22 + 1 unequal charges on the sphere S³ with the Coulomb repulsion 1/r

23 classical particles lie on the unit sphere in ℝ⁴: 22 of kind A with charge q = 1 and 1 of kind B with charge q = 3. A pair at chord distance r has the energy qq′ times 1/r. Enclose the lowest total energy E₀.

Bounds are rounded outwards (lower ones down, upper ones up). Unless stated otherwise, gaps come from the printed bounds, and shares of the gap are rounded so that they add up.

With t = x·y = 1 − r²/2, two unit charges have f(t) = 1/(2 − 2t)^(1/2). The zonal polynomials of S³ are P₁ = t, P₂ = (4t² − 1)/3, P₃ = 2t³ − t, P₄ = (16t⁴ − 12t² + 1)/5, … By the addition theorem, Σ_ij z_i z_j P_k(t_ij) ≥ 0 for any weights z.

First take z = q. Then any h = Σ c_k P_k ≤ f with c₁, c₂, … ≥ 0 gives E₀ ≥ [625c₀ − 31h(1)]/2, as Σq = 25 and Σq² = 31. That is the Delsarte–Yudin problem for M = 625/31 ≈ 20.161 equal particles. If their low multipoles vanished, a particle's partners would have Σ t^j = M⟨t^j⟩ − 1, with the uniform average ⟨t^j⟩, that is −1, 4.0403, −1, 1.5202, −1, 0.5751, … The best h of degree m touches f at the nodes t of their Gauss or Radau rule, with weights w, and proves 15.5 Σ w f. The table uses the unrounded t and w.
m | t (w) | f(t) | lower bound
1 | −0.052 (19.16) | 0.6893 | 204.7
2 | −1 (3.6), 0.167 (15.56) | 0.5000, 0.7749 | 214.79
3 | −0.558 (8.6), 0.360 (10.56) | 0.5666, 0.8837 | 220.16
4 | −1 (1.02), −0.406 (9.1), 0.410 (9.04) | 0.5000, 0.5963, 0.9209 | 221.09
5 | −0.985 (1.09), −0.401 (9.06), 0.411 (9.01) | 0.5019, 0.5975, 0.9217 | 221.10

A single h touches f at the same t for all pairs, whatever their charges. Instead give pairs of the kinds a and b their own h_ab = c_ab + Σ G_k[a, b] P_k ≤ f. If the matrices G_k are positive semidefinite, each multipole term T_k = ½ Σ_ij q_i q_j G_k[a_i, a_j] P_k(t_ij) is nonnegative, and E is a constant plus Σ_pairs qq′(f − h_ab) + Σ T_k. A certificate of degree 4, checked in interval arithmetic, is
h_AA = 0.79889 + 0.5073 P₁ + 0.3218 P₂ + 0.168 P₃ + 0.0545 P₄
h_AB = 0.77982 + 0.4425 P₁ + 0.2282 P₂ + 0.0813 P₃ + 0.0101 P₄
The lone B has no pair of its own, and G_k[B, B] = 0.386, 0.1619, 0.0394, 0.0019. The G_k pass an exact positivity test, with determinants 1.2×10⁻⁵, 2.4×10⁻⁵, 9.5×10⁻⁶, 1.5×10⁻⁶. The constant is qq′c_ab for each pair, less ½q² Σ_k G_k[a, a] for each particle:
E₀ ≥ 231 × 0.79889 + 66 × 0.77982 − 11 × 1.0516 − 4.5 × 0.5892 = 221.79271.

Semidefinite programs give the best certificates. The middle columns are the dual optimum's nearest shell with at least 0.05 partners, as t (partners), and are uncertified.
degree | A around A | A around B | lower bound | seconds
1 | −0.032 (21) | −0.121 (22) | 204.8 | 0.07
2 | 0.197 (16.98) | 0.056 (18.29) | 215.01 | 0.1
4 | 0.467 (9.31) | 0.198 (13.63) | 221.803 | 0.2
5 | 0.486 (8.53) | 0.256 (11.75) | 222.122 | 0.2
6 | 0.486 (8.53) | 0.256 (11.75) | 222.122 | 0.3
10 | 0.488 (8.42) | 0.257 (11.7) | 222.138 | 0.5
18 | 0.488 (8.42) | 0.257 (11.7) | 222.138 | 0.8

The best of 800 numerical descents has its nearest pairs in these ranges (up to four in a row).
pairs | t (partners) | energy of all such pairs
A around A | 0.6 to 0.26 (8.45), 0.2 to 0.08 (0.55), 0.02 to −0.72 (10.27), −0.78 to −0.95 (1.73) | 175.8353
A around B | 0.3 to 0.18 (12), −0.47 to −0.53 (9), −1 (1) | 46.4642
So 222.138 ≤ E₀ ≤ 222.300. Relative to the correlation energy (the 29.80 saved over random positions), the gap is 4.0% with a single h of degree 5, and with matrices 59% at degree 1, 24% at 2, 1.7% at 4, 0.60% at 5, 0.60% at 6, 0.54% at 10 and 0.54% at 18.

From unrounded values, the last gap comes from f − h on AA pairs (53%), T₅ (16%), T₃ (9%), T₉ (7%) and other terms, each no larger (15% in all). In the degree-18 certificate, the top eigenvectors of G₁, G₂, …, times the charges, weight a B 2.56, 1.98, 1.22, 0.2, −0.96 times as much as an A, against the charge ratio 3.